Exactly solvable pieces for the spin-1 Heisenberg model on the pendant-spin triangular lattice, J = (1, 3/4)

Spins 1 sit on the infinite triangular lattice with one extra site hanging from every site. Its 2D cell has two sites (A, B), and A(1,0) is A shifted by (1,0) cells. Each cell's four bonds form two symmetry classes:
class 1, J₁ = 1: A–A(1,0), A–A(0,1), A–A(1,−1) (making a connected net)
class 2, J₂ = 3/4: A–B (to the pendant sites, making dimers)
H = Σ J Sᵢ·Sⱼ counts each bond once, with ħ = 1. Bound the ground-state energy per site, e.

Decimal bounds are rounded outwards (lower ones down, upper ones up). Gaps and percentages come from the printed numbers.

Let cₖ be the mean of ⟨S·S⟩ over class k. The classes have 3/2 and 1/2 bonds per site, so e = (3/2)c₁ + (3/8)c₂. An operator inequality on a small piece, averaged over its symmetry copies, constrains c₁ and c₂ in any state. Minimizing e under such constraints gives a lower bound. A piece's sites are numbered as listed, and a sum of spins shares its letter with its quantum number.

Single bonds allow −2 ≤ c₁, c₂ ≤ 1, so e ≥ −15/4, with the optimum c = (−2, −2).

Stars.
(a) On the four-arm star {A, B, A(1,0), A(−1,0), A(0,1)}, K = S₂+S₃+S₄+S₅ and T = S₁+K give S₁·K = (1/2)T(T+1) − (1/2)K(K+1) − 1, with minimum −5 at (K, T) = (4, 3) (next −4 at (3, 2), then −3 at (2, 1)). Its bonds 1–3, 1–4, 1–5 (class 1) and 1–2 (class 2) give 3c₁ + c₂ ≥ −5, which the last optimum's −8 violates.
(b) On the seven-arm star {A, B, A(1,0), A(−1,0), A(0,1), A(0,−1), A(1,−1), A(−1,1)}, K = S₂+…+S₈ and T = S₁+K give S₁·K = (1/2)T(T+1) − (1/2)K(K+1) − 1, with minimum −8 at (K, T) = (7, 6) (next −7 at (6, 5), then −6 at (5, 4)). Its bonds 1–3, 1–4, 1–5, 1–6, 1–7, 1–8 (class 1) and 1–2 (class 2) give 6c₁ + c₂ ≥ −8, which the last optimum's −14 violates.
By (a) and (b), e = (1/4)(3c₁ + c₂) + (1/8)(6c₁ + c₂) ≥ −5/4 − 1 = −9/4, now at c = (−1, −2).

Simplices.
(c) On the triangle {A, A(1,0), A(0,1)}, T = S₁+S₂+S₃ gives S₁·S₂ + S₁·S₃ + S₂·S₃ = (1/2)T(T+1) − 3, with minimum −3 at T = 0 (next −2 at 1, then 0 at 2). Its three bonds of class 1 give 3c₁ ≥ −3, which the last optimum's −3 just meets.
They gain nothing, as c = (−1, −2) still satisfies the one inequality kept for these pieces.

Complete multipartite pieces gain nothing, as c = (−1, −2) still satisfies the one inequality kept for these pieces: 4c₁ ≥ −6, from equal weights on the square {A, A(1,0), A(0,1), A(1,−1)} (opposite corners first).

Pieces with weighted inner bonds.
(d) On the tailed triangle {A, B, A(1,0), A(0,1)}, K = S₃+S₄, L = S₂+K and T = S₁+L give 2S₁·L + S₃·S₄ = T(T+1) − L(L+1) + (1/2)K(K+1) − 4, with minimum −7 at (K, L, T) = (1, 2, 1) and (2, 3, 2) (next −6 at (0, 1, 0)). Its bonds 1–3, 1–4, 3–4 (class 1) and 1–2 (class 2), counted with their weights, give 5c₁ + 2c₂ ≥ −7, which the last optimum's −9 violates.
(e) On the 8-site piece {A, B, A(1,0), A(0,1), A(−1,0), A(−1,1), A(0,−1), A(1,−1)}, K = S₃+S₄, L = S₅+S₆, M = S₇+S₈, N = S₂+K+L+M and T = S₁+N give 2S₁·N + S₇·S₈ + S₅·S₆ + S₃·S₄ = T(T+1) − N(N+1) + (1/2)M(M+1) + (1/2)L(L+1) + (1/2)K(K+1) − 8, with minimum −13 at (K, L, M, N, T) = (1, 1, 1, 4, 3), (1, 1, 2, 5, 4), (1, 2, 2, 6, 5) and (2, 2, 2, 7, 6) (next −12), up to swapping like groups of sites. Its bonds 1–3, 1–4, 1–5, 1–6, 1–7, 1–8, 3–4, 5–6, 7–8 (class 1) and 1–2 (class 2), counted with their weights, give 15c₁ + 2c₂ ≥ −13, which the last optimum's −19 violates.
By (d) and (e), e = (21/160)(5c₁ + 2c₂) + (9/160)(15c₁ + 2c₂) ≥ −147/160 − 117/160 = −33/20, now at c = (−3/5, −2).

Trial states give upper bounds.
Point the spins in a plane, with A at 0°, B at 180°, and turn them by 120° and 240° per cell along the two axes. Then c₁ = cos 120° and c₂ = cos 180°, so e ≤ −9/8 = −1.125.
Put B down and A up, reversing with each step along the second axis. Then 2 of 3 and 1 of 1 bonds are antiparallel, so c = (−1/3, −1) and e ≤ −7/8 = −0.875.
On each antiparallel bond, with i up and j down, now apply exp(−2iθ SˣᵢSʸⱼ), and write s = sin θ, u = cos θ. These gates commute, and a partner of spin S shortens a site's mean spin by u^(2S). Summing 2S over a site's partners gives m = 10 (A) and 2 (B). With g = uᵐ⁻¹, a gated bond's ⟨S·S⟩ is multiplied by gᵢgⱼ + s(gᵢ + gⱼ), and any other's by u^(2S) for each partner that its ends don't share:
  c₁ = (1/3)u¹² − (2/3)u¹⁸ − (4/3)su⁹
  c₂ = −u¹⁰ − su − su⁹
At s = 0.16, c ≈ (−0.4324, −1.1787) and e ≤ −1.0906.

Each row keeps the pieces above it, except in the last column. Gaps run from the exact fractions above to the −9/8 of the coplanar state, relative to its magnitude.
pieces added | inequalities kept for these pieces (the strongest for each left side) | e ≥ | gap | e ≥ from these and single bonds
single bonds | 4 | −3.7500 | 233% | −3.7500
stars | 5 | −2.2500 | 100% | −2.2500
simplices | 1 | −2.2500 | 100% | −2.2500
complete multipartite pieces | 1 | −2.2500 | 100% | −3.0000
pieces with weighted inner bonds | 16 | −1.6500 | 47% | −1.6500
The last column also rests on:
  for simplices, e = (3/8)c₂ + (1/2)(3c₁) ≥ −3/4 − 3/2 = −9/4
  for complete multipartite pieces, e = (3/8)c₂ + (3/8)(4c₁) ≥ −3/4 − 9/4 = −3
Of the inequalities kept in all rows together, 17 aren't printed above, as no bound in the table needs them.

So −1.6500 ≤ e ≤ −1.1250. The coplanar state, with c = (−1/2, −1), leaves slack 5/2 in (d) and 7/2 in (e). Multiplied by 21/160 and 9/160, that is 62.5% and 37.5% of the gap of 21/40. With e ≤ −9/8, single bonds and the lettered inequalities force −1.000 ≤ c₁ ≤ −0.250.

Varying J₂ alone also uses:
  15c₁ ≥ −11, from weights 2 (1–2, 1–3, 1–4, 1–5, 1–6, 1–7) and 1 (2–3, 4–5, 6–7) on the three-triangle windmill {A, A(1,0), A(0,1), A(−1,0), A(−1,1), A(0,−1), A(1,−1)}
The bound is then a broken line:
J₂ | optimal c | e ≥
0 to 2/5 | (−11/15, −1) | −11/10 − (1/2)J₂
2/5 to 2 | (−3/5, −2) | −9/10 − J₂